The head of the 3 ← 0 band of ¹⁰B³¹P⁻

For the ²Σ⁺ state of ¹⁰B³¹P⁻, with electron spin ignored, let ρ = r/(1.711 Å) > 0 be the scaled bond length and z = 1 − 1/ρ. At rotational quantum number J, in cm⁻¹,

H_J = 0.761(−d²/dρ² + J(J + 1)/ρ²) + V, V = 368000z² − 296000z³ − 530000z⁴ − 52000z⁵ + 6800000z⁶.

The constant B = 0.761 belongs to the reduced mass 7.5668 u. V was fitted to CCSD(T)/def2-TZVPPD energies from 1.47 to 2.05 Å (rms error 4 cm⁻¹ about its unrounded minimum) and made to keep a single well outside that range; the rounded numbers define H_J.

Its eigenvalues are E(v, J), v = 0, 1, …. The R branch has lines R(J) = E(3, J + 1) − E(0, J). Find a J at which they stop rising and turn back, and prove it. All claims are about this model, not about experiment.

Bounds, including derived ones, are rounded outwards (lower ones down, upper ones up). Widths come from the rounded bounds, not all of which are printed.

An uncertified grid solution has rotational constants B₀ = 0.75803 and B₃ = 0.74000. With m = J + 1 the lines are then near 3096.77 + 1.49803m − 0.01803m², highest at J ≈ 40.54. The centrifugal term −4Dm³, with D = 0.761²/368000 = 1.57×10⁻⁶, moves this to 39.7, and the grid's own lines peak at J = 39. A proof needs opposite signs for

R(39) − R(38) = E(3, 40) − E(3, 39) − E(0, 39) + E(0, 38),
R(40) − R(39) = E(3, 41) − E(3, 40) − E(0, 40) + E(0, 39).

Upper bounds alone decide neither. Sharp lower bounds up to v = 3 need a rough one on v = 4. Sturm's theorem gives V ≥ 287800(z − 0.002)² − 6 on z < 1. This Kratzer potential has the exact levels 287800·0.998²·(1 − g/n²) − 6, with g = 287800/0.761 = 378186.597 and n = v + ½ + √(g + (J + ½)²). Hence E(4, 38) ≥ 5238 (n = 620.672741), E(4, 39) ≥ 5295 (n = 620.736032), E(4, 40) ≥ 5354 (n = 620.800938) and E(4, 41) ≥ 5414 (n = 620.867461).

At J = 40, the 4 functions ρ^(683.8 + k) exp(−675ρ), k = 0, 1, 2, 3, have Ritz values θ = 1766.3138, 2801.9420, 3824.6632, 4834.8163, rounded up. The residuals (H − θᵢ)φᵢ of the Ritz vectors have the Gram matrix

G ≈ [26.4967, −148.180, −4.16625, 27.7874; −148.180, 849.958, −182.693, −30.2881; −4.16625, −182.693, 2156.74, −477.929; 27.7874, −30.2881, −477.929, 4133.42].

The distances to 5354 are d = 3587.69, 2552.06, 1529.34, 519.184. Lehmann's lower bounds are the eigenvalues of the matrix form of Temple's formula,

θᵢδᵢⱼ − Gᵢⱼ/√(dᵢdⱼ) ≈ [1766.3063, 0.0490, 0.0018, −0.0204; 0.0490, 2801.6089, 0.0925, 0.0263; 0.0018, 0.0925, 3823.2529, 0.5364; −0.0204, 0.0263, 0.5364, 4826.8548],

namely E(0, 40) ≥ 1766.3063, E(1, 40) ≥ 2801.6089, E(2, 40) ≥ 3823.2526 and E(3, 40) ≥ 4826.8551.

The table's first two rows take their upper bounds from ρ^683.8 to ρ^686.8, times exp(−675ρ), and each later row adds one power at either end. Widths of enclosures are relative to 2B = 1.522, the spacing of lines near the band's origin. Bounds that are not printed are kept to 6 decimals. Lehmann's times leave out optimizing the Kratzer potential and the exponents.

lower bounds | width of E(0, 40) | width of E(3, 40) | R(39) − R(38) | R(40) − R(39) | time
Kratzer | 4720% | 25500% | [−461, 461] | [−460, 461] | 300 ms
Lehmann, 4 functions | 0.49% | 523% | [−8, 9] | [−8, 8] | 20 ms
Lehmann, 6 functions | 0.0017% | 509% | [−8, 8] | [−8, 8] | 30 ms
Lehmann, 8 functions | 6.6×10⁻⁵% | 0.61% | [0.028, 0.048] | [−0.010, 0.009] | 30 ms
Lehmann, 10 functions | 6.6×10⁻⁵% | 0.065% | [0.0367, 0.0387] | [−0.0014, 0.0008] | 40 ms
Lehmann, 12 functions | 6.6×10⁻⁵% | 0.00026% | [0.037762, 0.037772] | [−0.000297, −0.000286] | 50 ms
Lehmann, 14 functions | 6.6×10⁻⁵% | 6.6×10⁻⁵% | [0.037765, 0.037769] | [−0.000293, −0.000289] | 50 ms

Both signs are first decided with 12 functions. The last row gives

J | E(0, J) | E(3, J + 1) | R(J)
38 | [1647.316889, 1647.316890] | [4774.651033, 4774.651034] | [3127.334143, 3127.334145]
39 | [1706.068819, 1706.068820] | [4833.440730, 4833.440731] | [3127.371910, 3127.371912]
40 | [1766.307277, 1766.307278] | [4893.678897, 4893.678898] | [3127.371619, 3127.371621]

So the R branch of ¹⁰B³¹P⁻ turns back at J = 39, about 30.6 cm⁻¹ above the band's origin. The rigid estimate 40.54 is 2 lines too late, and the corrected one, 39.7, is 1 line too late.

Gaps and ratios use the printed bounds unless stated. Intermediate decimals and uncertified values are each rounded from full precision, but the formula for the lines and both estimates of J use the printed constants.